Nine impenetrable particles of unequal masses

Point particles of masses 2, 1, 1, 1, 1, 1, 6, 2 and 2 keep that order in a hard box of length 1. H = −Σ(1/mᵢ)∂ᵢ², and ψ vanishes at every contact, so this is a billiard in a 9-simplex. Bound its ground energy E, in units of π².

Bounds are rounded outwards (lower ones down, upper ones up). Percentages come from the printed bounds.

Equal masses m are free fermions with E = 285/m, and adding mass lowers E, so 95/2 ≤ E ≤ 285.

Let s₀, …, s₉ be the gaps. Their product φ is positive, and its local energy Hφ/φ, whose minimum is a lower bound (Barta), is 1/(s₀s₁) + 2/(s₁s₂) + 2/(s₂s₃) + 2/(s₃s₄) + 2/(s₄s₅) + 2/(s₅s₆) + 1/(3s₆s₇) + 1/(s₇s₈) + 1/(s₈s₉). Apply AM–GM with the weights (7, 7, 7, 7, 6, 8, 2, 6, 7)/57. The resulting monomial is least at s = (7, 14, 14, 14, 13, 14, 10, 8, 13, 7)/114, so π²E ≥ 8×57³/(6⁶·7³⁵·8¹⁶·10¹⁰·12⁸·13²⁶·14⁷⁰)^(1/57), or E ≥ 120.0.

Dropping the kinetic energy of every (k + 1)-th particle turns it into a wall that may stand anywhere. A block between walls costs e/length², and by Hölder the blocks together cost at least (Σ∛e)³. Unequal blocks are triangles and tetrahedra, certified by finite elements. Their e and all cube roots are rounded down.

k | frozen particles | blocks' masses and e | cost
1 | 1, 3, 5, 7, 9 | (1) 1; (1) 1; (1) 1; (2) 1/2 | (1 + 1 + 1 + 0.793)³ ≥ 54.56
1 | 2, 4, 6, 8 | (2) 1/2; (1) 1; (1) 1; (6) 1/6; (2) 1/2 | (0.793 + 1 + 1 + 0.550 + 0.793)³ ≥ 70.75
2 | 1, 4, 7 | (1, 1) 5; (1, 1) 5; (2, 2) 5/2 | (1.709 + 1.709 + 1.357)³ ≥ 108.8
2 | 2, 5, 8 | (2) 1/2; (1, 1) 5; (1, 6) 2.475; (2) 1/2 | (0.793 + 1.709 + 1.352 + 0.793)³ ≥ 100.3
2 | 3, 6, 9 | (2, 1) 3.643; (1, 1) 5; (6, 2) 1.555 | (1.538 + 1.709 + 1.158)³ ≥ 85.47
3 | 1, 5, 9 | (1, 1, 1) 14; (1, 6, 2) 7.398 | (2.410 + 1.948)³ ≥ 82.76
3 | 2, 6 | (2) 1/2; (1, 1, 1) 14; (6, 2, 2) 5.063 | (0.793 + 2.410 + 1.717)³ ≥ 119.0
3 | 3, 7 | (2, 1) 3.643; (1, 1, 1) 14; (2, 2) 5/2 | (1.538 + 2.410 + 1.357)³ ≥ 149.2
3 | 4, 8 | (2, 1, 1) 11.25; (1, 1, 6) 8.718; (2) 1/2 | (2.240 + 2.058 + 0.793)³ ≥ 131.9

Each particle moves in k of its k + 1 rows, so E ≥ 54.56 + 70.75 ≥ 125.3, E ≥ (108.8 + 100.3 + 85.47)/2 ≥ 147.2 and E ≥ (82.76 + 119.0 + 149.2 + 131.9)/3 ≥ 160.9. From above, try Πsᵃ, with a power a for each gap.

gap | adjacent Σ1/m | a | Σ(1/m)/(2a − 1) | mean s
s₀ | 1/2 | 1 | 1/2 | 3/39 = 0.077
s₁ | 1/2 + 1 = 3/2 | 3/2 | 3/4 | 4/39 = 0.103
s₂ | 1 + 1 = 2 | 7/4 | 4/5 | 4.5/39 = 0.115
s₃ | 1 + 1 = 2 | 7/4 | 4/5 | 4.5/39 = 0.115
s₄ | 1 + 1 = 2 | 7/4 | 4/5 | 4.5/39 = 0.115
s₅ | 1 + 1 = 2 | 7/4 | 4/5 | 4.5/39 = 0.115
s₆ | 1 + 1/6 = 7/6 | 3/2 | 7/12 | 4/39 = 0.103
s₇ | 1/6 + 1/2 = 2/3 | 5/4 | 4/9 | 3.5/39 = 0.090
s₈ | 1/2 + 1/2 = 1 | 5/4 | 2/3 | 3.5/39 = 0.090
s₉ | 1/2 | 1 | 1/2 | 3/39 = 0.077

With Σ(2a + 1) = 39 and the fourth column's sum, Dirichlet's integral gives π²E ≤ 38×37×(299/45)/4. A polynomial factor improves on it:

degree | terms | E ≤ | excess over 160.9 | time
0 | 1 | 236.7 | 47% | 4 ms
1 | 10 | 235.4 | 46% | 5 ms
2 | 55 | 216.8 | 35% | 8 ms
3 | 220 | 211.7 | 32% | 60 ms

So 160.9 ≤ E ≤ 211.7, where the lower bound is that of k = 3. The last trial state has the mean gaps (0.075, 0.106, 0.119, 0.119, 0.119, 0.118, 0.098, 0.081, 0.091, 0.074).